A quantum dot of 18 unit cubes in three layers

Layer 1:
· · · · ·
· A B C ·
· D E F ·

Layer 2:
· G H I ·
· J K L M
N O P Q ·

Layer 3:
· · · · ·
· · R · ·
· · · · ·

Layers are stacked along z, with x to the right and y up the page. Bound the lowest eigenvalue λ of the continuum −∇² in the union of A to R, with ψ = 0 on its surface. Is the seven-point finite-difference eigenvalue a bound here?

Bounds are rounded outwards (lower ones down, upper ones up). Gaps come from the printed bounds.

Enlarging the dot lowers λ, so the enclosing 5×3×3 box gives λ ≥ π²(1/25 + 1/9 + 1/9) ≥ 2.588. The ball of the same volume 18, with a radius just under 1.6258, lies lower too (Faber–Krahn), so λ ≥ π²/1.6258² ≥ 3.733. Along a wall-to-wall chord of length ℓ, the kinetic energy is at least π²/ℓ² per unit probability. Summed over the axis-parallel chords through a point, 1/ℓ² is 1/16 + 1/9 + 1/9 = 41/144 in K; 1/16 + 1/9 + 1/4 = 61/144 in J, L, O, P and Q; 1/9 + 1/9 + 1/4 = 17/36 in B; 1/9 + 1/4 + 1/4 = 11/18 in A, C, D, E and F; 1/9 + 1/9 + 1 = 11/9 in G, H and I; 1/16 + 1 + 1 = 33/16 in M and N; and no less in R. So λ ≥ 41π²/144 ≥ 2.810.

A plane section, which costs at least its own lowest level (certified separately), can replace two of the chords. Each cube then pays for its section and for the chord normal to it.

normal | sections and their lower bounds | a cheapest cube | λ ≥
x | BEHKPR 4.31; ADGJO, CFILQ 4.69; M, N 19.73 | K: 4.31 + π²/16 | 4.92
y | ABCJKLMR 3.20; DEFNOPQ 3.49; GHI 10.96 | J: 3.20 + π²/9 | 4.29
z | GHIJKLMNOPQ 2.08; ABCDEF 3.56; R 19.73 | K: 2.08 + π²/9 | 3.17

The inscribed 3×2×2 box ABCDEFJKLOPQ gives λ ≤ 11π²/18 ≤ 6.032. A better trial state mixes the normalized ground states of four boxes, each extended by zero: u₁ on ABCDEFJKLOPQ (3×2×2, level 6.032), u₂ on GHIJKLOPQ (3×3×1, level 12.07), u₃ on JKLM (4×1×1, level 20.36) and u₄ on BKR (1×1×3, level 20.84). Where they overlap, (∫uᵢuⱼ, ∫∇uᵢ·∇uⱼ) is (0.486, 2.27) for u₁u₂; (0.322, 1.78) for u₁u₃; (0.348, 1.63) for u₁u₄; (0.639, 7.39) for u₂u₃; (0.367, 1.21) for u₂u₄; (0.416, 4.80) for u₃u₄. These are rounded to the safe side, and ψ = 20u₁ + 3u₂ − u₃ + u₄ has ∫ψ² ≥ 467.896 and ∫|∇ψ|² ≤ 2782.35, so λ ≤ 5.947.

Hersch's method gives each shared face its own number p, and adds p∫ψ² over that face to the energy on one side and −p∫ψ² on the other, which changes nothing in total. Each cube then separates into intervals with these Robin coefficients at their ends (∞ at walls), and λ is at least the lowest cube's level. The table gives each interval's two coefficients and its ground state, with rounded constants and coordinates measured within the cube, and adds up the exact levels, each rounded down.

cube | x ends: ground state | y | z | level ≥
A | (∞, −0.5): sin(1.17x) | (0.1, ∞): sin(1.63(1−y)) | (∞, −0.5): sin(1.17z) | 1.35 + 2.66 + 1.35 = 5.36
B | (0.5, 0.5): cos(0.960x − 0.48) | (0.2, ∞): sin(1.69(1−y)) | (∞, −0.4): sin(1.26z) | 0.92 + 2.85 + 1.59 = 5.36
C | (−0.5, ∞): sin(1.17(1−x)) | (0.3, ∞): sin(1.74(1−y)) | (∞, −0.6): sin(1.05z) | 1.35 + 3.03 + 1.10 = 5.48
D | (∞, −0.6): sin(1.05x) | (∞, −0.1): sin(1.50y) | (∞, −0.2): sin(1.43z) | 1.10 + 2.26 + 2.05 = 5.41
E | (0.6, 0.6): cos(1.04x − 0.52) | (∞, −0.2): sin(1.43y) | (∞, −0.1): sin(1.50z) | 1.08 + 2.05 + 2.26 = 5.39
F | (−0.6, ∞): sin(1.05(1−x)) | (∞, −0.3): sin(1.35y) | (∞, 0): sin(πz/2) | 1.10 + 1.82 + 2.46 = 5.38
G | (∞, −0.8): sin(0.759x) | (−2.3, ∞): sinh(2.25(1−y)) | (∞, ∞): sin(πz) | 0.57 − 5.06 + 9.86 = 5.37
H | (0.8, 0.6): cos(1.12x − 0.62) | (−2.4, ∞): sinh(2.36(1−y)) | (∞, ∞): sin(πz) | 1.24 − 5.56 + 9.86 = 5.54
I | (−0.6, ∞): sin(1.05(1−x)) | (−2.4, ∞): sinh(2.36(1−y)) | (∞, ∞): sin(πz) | 1.10 − 5.56 + 9.86 = 5.40
J | (∞, −0.8): sin(0.759x) | (0.1, 2.3): sin(1.18(1−y) + 0.47) | (0.5, ∞): sin(1.84(1−z)) | 0.57 + 1.39 + 3.37 = 5.33
K | (0.8, 0.8): cos(1.19x − 0.59) | (0.4, 2.4): sin(1.35(1−y) + 0.51) | (0.4, 3.8): sin(1.47(1−z) + 0.37) | 1.40 + 1.81 + 2.15 = 5.36
L | (−0.8, 3.8): sinh(0.141(1−x) + 0.037) | (0.4, 2.4): sin(1.35(1−y) + 0.51) | (0.6, ∞): sin(1.88(1−z)) | −0.03 + 1.81 + 3.53 = 5.31
M | (−3.8, ∞): sinh(3.80(1−x)) | (∞, ∞): sin(πy) | (∞, ∞): sin(πz) | −14.42 + 9.86 + 9.86 = 5.30
N | (∞, −3.8): sinh(3.80x) | (∞, ∞): sin(πy) | (∞, ∞): sin(πz) | −14.42 + 9.86 + 9.86 = 5.30
O | (3.8, −0.7): sin(0.463x + 0.12) | (∞, −0.1): sin(1.50y) | (0.2, ∞): sin(1.69(1−z)) | 0.21 + 2.26 + 2.85 = 5.32
P | (0.7, 0.5): cos(1.04x − 0.59) | (∞, −0.4): sin(1.26y) | (0.1, ∞): sin(1.63(1−z)) | 1.08 + 1.59 + 2.66 = 5.33
Q | (−0.5, ∞): sin(1.17(1−x)) | (∞, −0.4): sin(1.26y) | (0, ∞): cos(πz/2) | 1.35 + 1.59 + 2.46 = 5.40
R | (∞, ∞): sin(πx) | (∞, ∞): sin(πy) | (−3.8, ∞): sinh(3.80(1−z)) | 9.86 + 9.86 − 14.42 = 5.30

Hence λ ≥ 5.30, set by M, N and R, which beats the planes' 4.92. Subdividing tightens this. Each row below uses the optimal p on its grid for the lower bound, and Rayleigh–Ritz with piecewise triquadratic functions for the upper one. Graded parts grow as 1:3:5 from both ends.

parts per side | numbers p | functions | lower | upper | gap/upper | time
1 | 28 | 61 | 5.38 | 5.73 | 6.1% | 10 ms
2 equal | 328 | 779 | 5.45 | 5.67 | 3.9% | 70 ms
4 equal | 3040 | 7639 | 5.544 | 5.642 | 1.7% | 1.1 s
4 graded | 3040 | 7639 | 5.571 | 5.635 | 1.1% | 1.3 s
6 graded | 10728 | 27491 | 5.598 | 5.631 | 0.59% | 13 s

On a box, the seven-point Laplacian always underestimates λ. On this region it gives, in floating point:

spacing | inner points | eigenvalue | verdict
1/2 | 61 | 5.602 | inside the enclosure
1/3 | 284 | 5.671 | too high
1/4 | 779 | 5.678 | too high
1/6 | 3017 | 5.671 | too high
1/8 | 7639 | 5.662 | too high

So it is not a lower bound here.